A quantum dot of 20 unit cubes in four layers

Layer 1:
· · · · ·
· · · · ·
· · · · ·
· · A B ·
· · · · ·

Layer 2:
· C D E ·
F G H · ·
I J K · ·
L M N O P
Q · · · ·

Layer 3:
· · · · ·
· · · · ·
· · · · ·
R · S · ·
· · · · ·

Layer 4:
· · · · ·
· · · · ·
· · · · ·
T · · · ·
· · · · ·

Layers are stacked along z, with x to the right and y up the page. Bound the lowest eigenvalue λ of the continuum −∇² in the union of A to T, with ψ = 0 on its surface. Which shared faces matter most to the lower bound?

Bounds are rounded outwards (lower ones down, upper ones up). Gaps and losses come from the printed bounds.

Enlarging the dot lowers λ, so the enclosing 5×5×4 box gives λ ≥ π²(1/25 + 1/25 + 1/16) ≥ 1.406. The ball of the same volume 20, with a radius just under 1.6839, lies lower too (Faber–Krahn), so λ ≥ π²/1.6839² ≥ 3.480. Along a wall-to-wall chord of length ℓ, the kinetic energy is at least π²/ℓ² per unit probability. Summed over the axis-parallel chords through a point, 1/ℓ² is 1/25 + 1/16 + 1/9 = 769/3600 in L and N; 1/25 + 1/16 + 1 = 441/400 in M; 1/16 + 1/9 + 1 = 169/144 in C, D, F, G, H, I, J and K; 1/25 + 1/4 + 1 = 129/100 in O; 1/9 + 1/4 + 1 = 49/36 in A; 1/4 + 1/4 + 1 = 3/2 in B; and no less in E, P, Q, R, S and T. So λ ≥ 769π²/3600 ≥ 2.108.

A plane section, which costs at least its own lowest level (certified separately), can replace two of the chords. Each cube then pays for its section and for the chord normal to it.

normal | sections and their lower bounds | a cheapest cube | λ ≥
x | FILQRT 7.94; ADHKNS 7.99; CGJM 10.48; BO 12.33; E, P 19.73 | L: 7.94 + π²/25 | 8.33
y | ABLMNOPRST 4.14; CDE, FGH, IJK 10.96; Q 19.73 | L: 4.14 + π²/16 | 4.75
z | CDEFGHIJKLMNOPQ 1.90; AB 12.33; R, S, T 19.73 | L: 1.90 + π²/9 | 2.99

The inscribed 3×3×1 box FGHIJKLMN gives λ ≤ 11π²/9 ≤ 12.07. A better trial state mixes the normalized ground states of four boxes, each extended by zero: u₁ on FGHIJKLMN (3×3×1, level 12.07), u₂ on CDGHJKMN (2×4×1, level 12.96), u₃ on ABNO (2×1×2, level 14.81) and u₄ on ANS (1×1×3, level 20.84). Where they overlap, (∫uᵢuⱼ, ∫∇uᵢ·∇uⱼ) is (0.722, 8.37) for u₁u₂; (0.0400, 0.00308) for u₁u₃; (0.0918, 0.303) for u₁u₄; (0.0458, 0.0283) for u₂u₃; (0.103, 0.432) for u₂u₄; (0.486, 6.54) for u₃u₄. These are rounded to the safe side, and ψ = 10u₁ + 3u₂ + 2u₃ + u₄ has ∫ψ² ≥ 163.8676 and ∫|∇ψ|² ≤ 1941.1948, so λ ≤ 11.85.

Hersch's method gives each shared face its own number p, and adds p∫ψ² over that face to the energy on one side and −p∫ψ² on the other, which changes nothing in total. Each cube then separates into intervals with these Robin coefficients at their ends (∞ at walls), and λ is at least the lowest cube's level. The table gives each interval's two coefficients and its ground state, with rounded constants and coordinates measured within the cube, and adds up the exact levels, each rounded down.

cube | x ends: ground state | y | z | level ≥
A | (∞, 0.9): sin(1.99x) | (∞, ∞): sin(πy) | (∞, −1.9): sinh(1.80z) | 3.97 + 9.86 − 3.24 = 10.59
B | (−0.9, ∞): sin(0.542(1−x)) | (∞, ∞): sin(πy) | (∞, −0.8): sin(0.759z) | 0.29 + 9.86 + 0.57 = 10.72
C | (∞, 0.4): sin(1.79x) | (−1.7, ∞): sinh(1.55(1−y)) | (∞, ∞): sin(πz) | 3.20 − 2.42 + 9.86 = 10.64
D | (−0.4, 3): sin(0.856(1−x) + 0.28) | (−1, ∞): (1−y) | (∞, ∞): sin(πz) | 0.73 + 9.86 = 10.59
E | (−3, ∞): sinh(2.98(1−x)) | (∞, ∞): sin(πy) | (∞, ∞): sin(πz) | −8.91 + 9.86 + 9.86 = 10.81
F | (∞, −1.1): sinh(0.553x) | (−0.6, ∞): sin(1.05(1−y)) | (∞, ∞): sin(πz) | −0.31 + 1.10 + 9.86 = 10.65
G | (1.1, 0.5): cos(1.16x − 0.76) | (−0.9, 1.7): sinh(0.762(1−y) + 0.48) | (∞, ∞): sin(πz) | 1.35 − 0.59 + 9.86 = 10.62
H | (−0.5, ∞): sin(1.17(1−x)) | (−0.8, 1): sinh(0.751(1−y) + 0.97) | (∞, ∞): sin(πz) | 1.35 − 0.57 + 9.86 = 10.64
I | (∞, −0.8): sin(0.759x) | (−0.3, 0.6): sin(0.330(1−y) + 0.50) | (∞, ∞): sin(πz) | 0.57 + 0.10 + 9.86 = 10.53
J | (0.8, −0.3): sin(0.472x + 0.53) | (−0.2, 0.9): cos(0.648y + 0.30) | (∞, ∞): sin(πz) | 0.22 + 0.41 + 9.86 = 10.49
K | (0.3, ∞): sin(1.74(1−x)) | (−1.5, 0.8): cosh(1.54(1−y) + 0.57) | (∞, ∞): sin(πz) | 3.03 − 2.39 + 9.86 = 10.50
L | (∞, 0.1): sin(1.63x) | (3, 0.3): sin(1.36y + 0.43) | (∞, 3): sin(2.46z) | 2.66 + 1.85 + 6.03 = 10.54
M | (−0.1, −1.3): cosh(1.47x − 0.068) | (∞, 0.2): sin(1.69y) | (∞, ∞): sin(πz) | −2.16 + 2.85 + 9.86 = 10.55
N | (1.3, 1.8): cos(1.55x − 0.70) | (∞, 1.5): sin(2.17y) | (1.9, 3): sin(1.83(1−z) + 0.55) | 2.41 + 4.72 + 3.34 = 10.47
O | (−1.8, 3): sinh(1.77(1−x) + 0.68) | (∞, ∞): sin(πy) | (0.8, ∞): sin(1.96(1−z)) | −3.15 + 9.86 + 3.83 = 10.54
P | (−3, ∞): sinh(2.98(1−x)) | (∞, ∞): sin(πy) | (∞, ∞): sin(πz) | −8.91 + 9.86 + 9.86 = 10.81
Q | (∞, ∞): sin(πx) | (∞, −3): sinh(2.98y) | (∞, ∞): sin(πz) | 9.86 − 8.91 + 9.86 = 10.81
R | (∞, ∞): sin(πx) | (∞, ∞): sin(πy) | (−3, 3): exp(−3z) | 9.86 + 9.86 − 9.00 = 10.72
S | (∞, ∞): sin(πx) | (∞, ∞): sin(πy) | (−3, ∞): sinh(2.98(1−z)) | 9.86 + 9.86 − 8.91 = 10.81
T | (∞, ∞): sin(πx) | (∞, ∞): sin(πy) | (−3, ∞): sinh(2.98(1−z)) | 9.86 + 9.86 − 8.91 = 10.81

Hence λ ≥ 10.47, set by N, which beats the planes' 8.33. Subdividing tightens this. Each row below uses the optimal p on its grid for the lower bound, and Rayleigh–Ritz with piecewise triquadratic functions for the upper one. Graded parts grow as 1:3:5 from both ends.

parts per side | numbers p | functions | lower | upper | gap/upper | time
1 | 25 | 51 | 10.54 | 11.57 | 8.9% | 10 ms
2 equal | 340 | 783 | 10.77 | 11.43 | 5.8% | 50 ms
4 equal | 3280 | 8127 | 11.04 | 11.33 | 2.6% | 0.6 s
4 graded | 3280 | 8127 | 11.12 | 11.32 | 1.8% | 0.6 s
6 graded | 11700 | 29711 | 11.205 | 11.298 | 0.82% | 5.4 s

The undivided cubes give 10.54 with optimal p. Here one face at a time is held at p = 0, a plain Neumann cut, and the others are re-optimized.

face | size of its best p | λ ≥ | loss
K–N | 1.52 | 9.32 | 1.22
N–S | 3.05 | 9.48 | 1.06
A–N | 1.93 | 9.69 | 0.85
N–O | 1.82 | 9.87 | 0.67
M–N | 1.28 | 9.97 | 0.57
L–R | 3.03 | 10.15 | 0.39
L–Q | 3.05 | 10.45 | 0.09
G–J | 0.94 | 10.45 | 0.09
I–J | 0.81 | 10.47 | 0.07
A–B | 0.94 | 10.48 | 0.06
B–O | 0.83 | 10.49 | 0.05
J–K | 0.34 | 10.50 | 0.04
F–G | 1.11 | 10.51 | 0.03
C–G | 1.75 | 10.51 | 0.03

No other face costs more than the last row. The largest p, 3.05 at D–E (tied with four others), isn't the most needed: its two cubes hold 0.5% of the best trial state, and those of K–N hold 34%.